Local energies of the spin-3/2 Ising chain with single-ion anisotropy and a field along x

Each site n ∈ ℤ has a spin Sₙ of length 3/2 (ħ = 1), and

H = Σₙ [SᶻₙSᶻₙ₊₁ − 0.25 (Sᶻₙ)² − 1.5 Sˣₙ].

Bound the ground-state energy per site, e, by Barta's inequality with Jastrow functions.

Bounds are rounded outwards (lower ones down, upper ones and ⟨H⟩ up). Gaps come from the printed bounds.

No off-diagonal element in the z basis is positive. The ground state is then nonnegative, so for any ψ > 0, e is an average of the local energy Hψ/ψ per site over configurations, and at least its minimum. For spins of length s and z component m, put ψ = φ Π √binomial(2s, s + m). A step from m to m ± 1 then contributes s ∓ m in place of a square root. Single and double arrows are m = ±½ and ±3/2.

For φ = 1 the local energy is −0.5625 on the repeated pattern ⇑, −2.0625 on ↑, −1.8125 on ⇑↑, −3.3125 on ⇑↓, −5.0625 on ⇑⇓, −3.5625 on ⇑⇑⇓ and −163/48 on ⇑↑⇓, and a search of all patterns finds nothing lower than −5.0625.

For φ = Πₙ u^((Sᶻₙ)²), lowering Sᶻₙ multiplies φ by u^(−2Sᶻₙ + 1) (with the values before the move).

pattern | local energy | at u = 8/5
⇑ | 1.6875 − 2.25u⁻² | 0.8086
↑ | −1.3125 − 0.75u² | −3.2325
⇑↑ | −0.3125 − 1.125u⁻² − 0.375u² | −1.7120
⇑↓ | −1.8125 − 1.125u⁻² − 0.375u² | −3.2120
⇑⇓ | −2.8125 − 2.25u⁻² | −3.6914
↑↓ | −1.8125 − 0.75u² | −3.7325
↑↑↓ | −79/48 − 0.75u² | −3.5658

Each piece of the local energy depends on at most two consecutive spins, so a configuration is a path through overlapping words, and the lowest is a cycle. The table shows a few, including the lowest from a search of them all, the pattern ↑↓, so e ≥ −3.7325.

For φ = Πₙ u^((Sᶻₙ)²) v^(2 SᶻₙSᶻₙ₊₁), lowering Sᶻₙ multiplies φ by u^(−2Sᶻₙ + 1) v^(−2Sᶻₙ₋₁ − 2Sᶻₙ₊₁).

pattern | local energy | at u = 5/4, v = 6/7
⇑ | 1.6875 − 2.25u⁻²v⁻⁶ | −1.9436
↑ | 0.1875 − 1.5v⁻² − 0.75u²v² | −2.7151
⇑↑ | 0.4375 − 1.125u⁻²v⁻² − 0.75v⁻⁶ − 0.375u²v⁶ | −2.6661
⇑↓ | −1.0625 − 1.125u⁻²v² − 0.75v⁶ − 0.375u²v⁻⁶ | −3.3664
⇑⇓ | −2.8125 − 2.25u⁻²v⁶ | −3.3836
↑↓ | −0.3125 − 1.5v² − 0.75u²v⁻² | −3.0096

With words of three spins, the search finds no cycle below the pattern ⇑⇓, so e ≥ −3.3836.

A matrix-product state of bond dimension 8 gives e ≤ −3.2983. Each row below optimizes one factor for every product of z components of its type and of even degree. The factors printed above were simplified, so a row of the same type can do better. A gap is the distance to −3.2983 as a fraction of that bound's depth below the infinite-temperature energy of −0.3125.

products | factors | e ≥ | gap | some lowest patterns | ⟨H⟩ in ψ | time
one site | 1 | −3.705 | 14% | ⇑⇓, ↑↓ | −2.095 | 0.01 s
pairs, distance ≤ 1 | 2 | −3.377 | 2.6% | ⇑↓, ⇑⇓ | −2.998 | 0.01 s
pairs, distance ≤ 2 | 3 | −3.364 | 2.2% | ⇑⇓, ⇑⇓↑↓, ⇑↓⇑⇓↑⇓ | −3.095 | 0.02 s
pairs, distance ≤ 3 | 4 | −3.358 | 2.0% | ⇑⇓, ⇑⇑⇓, ⇑↓⇑⇓ | not computed | 0.2 s
degree ≤ 4, distance ≤ 2 | 12 | −3.310 | 0.39% | ⇑⇓, ⇑↓↑⇓, ⇑⇓↑↓ | −3.237 | 0.3 s
degree ≤ 4, distance ≤ 3 | 23 | −3.3070 | 0.29% | ⇑↓, ⇑⇓, ⇑↑⇑⇓ | not computed | 2 s

So local energies and that state give −3.3070 ≤ e ≤ −3.2983. The lower bound comes from the optimized factors of the row “degree ≤ 4, distance ≤ 3”, by a separate certificate that is not printed. For comparison, locally translation-invariant density matrices on three spins give e ≥ −3.3012 (0.07 s), a gap of 0.0029, which is 3.0 times narrower than the 0.0087 of local energies. Altogether, with those density matrices, −3.3012 ≤ e ≤ −3.2983.